Is the CCSD density matrix that of any state? Methyl isocyanate (CH₃NCO) with C2–N at 1.4 Å, (10e, 8o)

The model geometry is Cs, with these bond lengths in Å: C1–N 1.41; C2–N 1.19; C2–O 1.16; C1–H1, C1–H3 1.09; C1–H2 1.09. Angles: C2–N–C1 148°, O–C2–N 169°, H2–C1–N 108°, H1–C1–N 111°. Dihedrals: H1–C1–N–C2 −61°, O–C2–N–C1 180°, C2–N–C1–H2 180°. From there C2–N is set to 1.4 Å, the pieces moving rigidly. H is the Coulomb Hamiltonian of 10 electrons in the 8 natural orbitals of a ¹A′ CASSCF/cc-pVDZ solution, with 10 inner orbitals (9 a′, 1 a″) kept full. This finite model is defined by its integrals in double precision, and its lower bounds say nothing about the continuum.

Orbitals (Cs labels; main atomic weights):
1 (a′): σ(C2–N); N 2p 35%, C2 2p 30%, N 2s 14%
2 (a″): π(C2–O); O 2p 56%, C2 2p 36%
3 (a′): π(C2–O); O 2p 46%, C2 2p 28%
4 (a″): mixed; N 2p 68%, O 2p 23%
5 (a′): nonbonding; N 2p 60%, O 2p 23%
6 (a″): π*(C2–N, C2–O); C2 2p 56%, N 2p 22%
7 (a′): π*(C2–N, C2–O); C2 2p 54%, N 2p 21%
8 (a′): σ*(C2–N); C2 2s 34%, N 2p 25%, N 2s 19%

The determinant Φ with occupations |22222000⟩ lies at −206.7328 hartree. E is H's lowest singlet eigenvalue, in millihartree (mEh) from there, and −E will be called the correlation energy. Which positivity conditions do the CCSD moments break, and does that take the CCSD energy below E?

Energy bounds are rounded outwards (lower ones down, upper ones up), and the Hartree–Fock, MP2, CCSD and CCSD(T) energies towards E. The bounds' gaps, and the percentages that follow, come from the printed numbers.

⟨H⟩ is linear in the one- and two-electron density matrices (the moments), so its minimum under conditions that every state obeys is a lower bound, here certified in interval arithmetic. The minimizing moments are called the optimum. With annihilators a, occupations n = a†a and their total N, ⟨B†B⟩ ≥ 0 for any linear combination B of monomials aa (D), a†a† (Q) or a†a (G). For aaa (T1) or a†aa (T2), the three-electron terms cancel in ⟨B†B + BB†⟩ ≥ 0. The moments are spin-invariant, and obey the sum rules ⟨X(N − 10)⟩ = ⟨XS_z⟩ = 0 for X = 1 or a†a.

Full CI (606 ¹A′ functions) gives a state Ψ with the leading weights |22222000⟩ 0.908, |22211110⟩ 0.020, |22202200⟩ 0.010, |22220020⟩ 0.0095, |21122110⟩ 0.0068, |20222200⟩ 0.0044. Ψ proves E ≤ −140.685 and is numerically exact, so a lower bound's gap to that is its own slack. MP2, CCSD (iterated from the CISD amplitudes) and CCSD(T) are floating-point values for the same H, on the restricted Hartree–Fock solution that Φ relaxes to. Its HOMO–LUMO gap is 0.65 hartree. In mEh from Φ, it lies at −4.517, MP2 at −123.894, CCSD at −130.149 and CCSD(T) at −139.692.

The CCSD moments are symmetrized matrix elements between its left (Λ) and right states. They obey the sum rules and give its energy, but since the two states differ, squares need not be positive. Like the optima, they are uncertified. In this selection, n with no arrow counts both spins, and S is an orbital's spin.
rounded mean of | Ψ | CCSD | DQG+T1+T2 | DQG
n₁ | 1.978 | 1.981 | 1.977 | 1.974
n₂ | 1.975 | 1.981 | 1.975 | 1.970
n₃ | 1.968 | 1.974 | 1.968 | 1.963
n₄ | 1.943 | 1.958 | 1.942 | 1.934
n₅ | 1.943 | 1.956 | 1.942 | 1.934
n₆ | 0.081 | 0.059 | 0.082 | 0.092
n₇ | 0.081 | 0.060 | 0.082 | 0.092
n₈ | 0.032 | 0.030 | 0.033 | 0.041
a†₆↑a†₆↓a₄↓a₄↑ | −0.101 | −0.093 | −0.102 | −0.113
a†₇↑a†₇↓a₅↓a₅↑ | −0.097 | −0.090 | −0.098 | −0.111
a†₆↑a†₆↓a₂↓a₂↑ | −0.065 | −0.061 | −0.066 | −0.081
S₄·S₆ | −0.021 | −0.015 | −0.021 | −0.020
S₅·S₇ | −0.019 | −0.014 | −0.018 | −0.019

An eigenvalue is the least value of a condition's mean square over B with coefficients of norm 1. For the CCSD moments:
condition | eigenvalue | its operator B
D | −0.00009 | 0.79 a₈↓a₈↑ + 0.40 a₈↓a₇↑ − 0.40 a₈↑a₇↓ − 0.20 a₆↓a₆↑ + …
Q | −0.00020 | 0.62 a†₄↑a†₅↓ − 0.62 a†₄↓a†₅↑ − 0.26 a†₂↑a†₃↓ + 0.26 a†₂↓a†₃↑ − 0.14 a†₁↑a†₂↓ + …
G | −0.00014 | 0.51 a†₄↑a₆↑ − 0.51 a†₄↓a₆↓ − 0.40 a†₅↑a₇↑ + 0.40 a†₅↓a₇↓ + 0.15 a†₂↑a₆↑ + …
T1 | −0.00013 | 0.55 a₇↓a₇↑a₃↑ − 0.44 a₇↓a₆↑a₂↑ + 0.41 a₇↑a₆↓a₂↑ + 0.25 a₇↓a₇↑a₁↑ + 0.23 a₆↓a₆↑a₃↑ + …
T2 | −0.00020 | 0.35 n₇↓a₇↑ − 0.25 n₅↑a₇↑ + 0.24 a†₅↓a₇↓a₅↑ + 0.23 a†₄↑a₆↑a₅↑ + 0.22 n₆↓a₇↑ + …

CCSD violates Q, for example on orbitals 1 [σ(C2–N)], 4 [mixed], 5 [nonbonding] and 6, 7 [π*(C2–N, C2–O)]. Take B₁ = a†₆↑a†₇↑, B₂ = a†₄↑a†₅↑ and B₃ = a†₁↑a†₄↑.
rounded mean of | Ψ | CCSD
B₁†B₁ = (1−n₆↑)(1−n₇↑) = 1 − n₆↑ − n₇↑ + n₆↑n₇↑ | 0.92845 | 0.94455
B₂†B₂ = (1−n₄↑)(1−n₅↑) = 1 − n₄↑ − n₅↑ + n₄↑n₅↑ | 0.00557 | 0.00286
B₃†B₃ = (1−n₁↑)(1−n₄↑) = 1 − n₁↑ − n₄↑ + n₁↑n₄↑ | 0.00107 | 0.00039
B₁†B₂ = a₇↑a₆↑a†₄↑a†₅↑ = a†₄↑a†₅↑a₇↑a₆↑ | −0.06123 | −0.05206
B₁†B₃ = a₇↑a₆↑a†₁↑a†₄↑ = a†₁↑a†₄↑a₇↑a₆↑ | −0.00803 | −0.00533
B₂†B₃ = (1 − n₄↑)a†₁↑a₅↑ | 0.00053 | 0.00007
For B = B₁ + 16B₂ + 7B₃, the last column gives ⟨B†B⟩ = 0.94455 + 256×0.00286 + 49×0.00039 − 32×0.05206 − 14×0.00533 + 224×0.00007 = −0.02904, against 0.45374 in Ψ.

CCSD violates G, for example on orbitals 3 [π(C2–O)], 4 [mixed], 6 [π*(C2–N, C2–O)] and 8 [σ*(C2–N)]. Take B₁ = a†₆↑a₄↓, B₂ = a†₄↑a₆↓ and B₃ = a†₃↑a₈↓.
rounded mean of | Ψ | CCSD
B₁†B₁ = n₄↓(1−n₆↑) = n₄↓ − n₄↓n₆↑ | 0.944598 | 0.958740
B₂†B₂ = (1−n₄↑)n₆↓ = n₆↓ − n₄↑n₆↓ | 0.013494 | 0.009523
B₃†B₃ = (1−n₃↑)n₈↓ = n₈↓ − n₃↑n₈↓ | 0.002600 | 0.002230
B₁†B₂ = a†₄↓a₆↑a†₄↑a₆↓ = −a†₄↑a†₄↓a₆↓a₆↑ | 0.101163 | 0.093358
B₁†B₃ = a†₄↓a₆↑a†₃↑a₈↓ = −a†₃↑a†₄↓a₈↓a₆↑ | −0.010556 | −0.010639
B₂†B₃ = a†₆↓a₄↑a†₃↑a₈↓ = −a†₃↑a†₆↓a₈↓a₄↑ | −0.002097 | −0.002007
For B = B₁ − 11B₂ − 5B₃, the last column gives ⟨B†B⟩ = 0.958740 + 121×0.009523 + 25×0.002230 − 22×0.093358 + 10×0.010639 − 110×0.002007 = −0.001483, against 0.291676 in Ψ.

CCSD violates T1, for example on orbitals 1 [σ(C2–N)], 2 [π(C2–O)], 4 [mixed], 5 [nonbonding] and 6, 7 [π*(C2–N, C2–O)]. Take B₁ = a₄↑a₂↑a₁↑, B₂ = a₅↑a₄↑a₂↑, B₃ = a₇↑a₆↑a₂↑ and B₄ = a₇↑a₆↑a₄↑ (braces are anticommutators).
rounded mean of | Ψ | CCSD
{B₁†, B₁} = n₁↑n₂↑n₄↑ + (1−n₁↑)(1−n₂↑)(1−n₄↑) = 1 − n₁↑ − n₂↑ − n₄↑ + n₁↑n₂↑ + n₁↑n₄↑ + n₂↑n₄↑ | 0.949636 | 0.961121
{B₂†, B₂} = n₂↑n₄↑n₅↑ + (1−n₂↑)(1−n₄↑)(1−n₅↑) | 0.936930 | 0.950831
{B₃†, B₃} = n₂↑n₆↑n₇↑ + (1−n₂↑)(1−n₆↑)(1−n₇↑) | 0.006888 | 0.003332
{B₄†, B₄} = n₄↑n₆↑n₇↑ + (1−n₄↑)(1−n₆↑)(1−n₇↑) | 0.003757 | 0.002228
{B₁†, B₂} = [n₂↑n₄↑ − (1−n₂↑)(1−n₄↑)]a†₁↑a₅↑ = −(1 − n₂↑ − n₄↑)a†₁↑a₅↑ | −0.000130 | −0.001267
{B₁†, B₃} = −[n₂↑ + (1−n₂↑)]a†₁↑a†₄↑a₇↑a₆↑ = −a†₁↑a†₄↑a₇↑a₆↑ | 0.008028 | 0.005333
{B₁†, B₄} = [n₄↑ + (1−n₄↑)]a†₁↑a†₂↑a₇↑a₆↑ = a†₁↑a†₂↑a₇↑a₆↑ | −0.018410 | −0.016528
{B₂†, B₃} = [n₂↑ + (1−n₂↑)]a†₄↑a†₅↑a₇↑a₆↑ = a†₄↑a†₅↑a₇↑a₆↑ | −0.061232 | −0.052065
{B₂†, B₄} = −[n₄↑ + (1−n₄↑)]a†₂↑a†₅↑a₇↑a₆↑ = −a†₂↑a†₅↑a₇↑a₆↑ | −0.010777 | −0.009047
{B₃†, B₄} = [n₆↑n₇↑ − (1−n₆↑)(1−n₇↑)]a†₂↑a₄↑ = −(1 − n₆↑ − n₇↑)a†₂↑a₄↑ | 0.001776 | 0.001340
For B = B₁ − 3B₂ − 60B₃ + 30B₄, the last column gives ⟨B†B + BB†⟩ = 0.961121 + 9×0.950831 + 3600×0.003332 + 900×0.002228 + 6×0.001267 − 120×0.005333 − 60×0.016528 − 360×0.052065 + 180×0.009047 − 3600×0.001340 = −0.043978, against 8.995666 in Ψ.

The lower bounds L are:
conditions | L | gap over −E | seconds
DQ | −686.413 | 388% | 0.1
DQG | −151.424 | 7.6% | 0.2
DQG+T1 | −149.022 | 5.9% | 0.6
DQG+T1+T2 | −141.553 | 0.62% | 4.6
Each comes with an identity ⟨H⟩ − L = a sum of squares, which holds for any moments that obey the sum rules. Split by condition, the certificates found give, in mEh:
certificate | moments | D | Q | G | T1 | T2 | rounding | ⟨H⟩ − L
DQ | Ψ | 139.330 | 406.397 | – | – | – | 0.001 | 545.728
DQ | CCSD | 138.311 | 417.953 | – | – | – | 0.000 | 556.264
DQG | Ψ | 0.423 | 3.361 | 6.954 | – | – | 0.001 | 10.739
DQG | CCSD | 0.284 | 4.764 | 16.226 | – | – | 0.001 | 21.275
DQG+T1 | Ψ | 0.000 | 1.743 | 4.002 | 2.592 | – | 0.000 | 8.337
DQG+T1 | CCSD | 0.000 | 3.070 | 13.360 | 2.444 | – | −0.001 | 18.873
DQG+T1+T2 | Ψ | 0.000 | 0.028 | 0.206 | 0.004 | 0.629 | 0.001 | 0.868
DQG+T1+T2 | CCSD | 0.000 | 0.105 | 1.318 | 0.003 | 9.977 | 0.001 | 11.404

CCSD is at least 10.536 mEh above E (about 7.5% of −E), although no state has its moments. CCSD(T) is at least 0.993 mEh above E (about 0.71% of −E). MP2 is at least 16.791 mEh above E (about 12% of −E).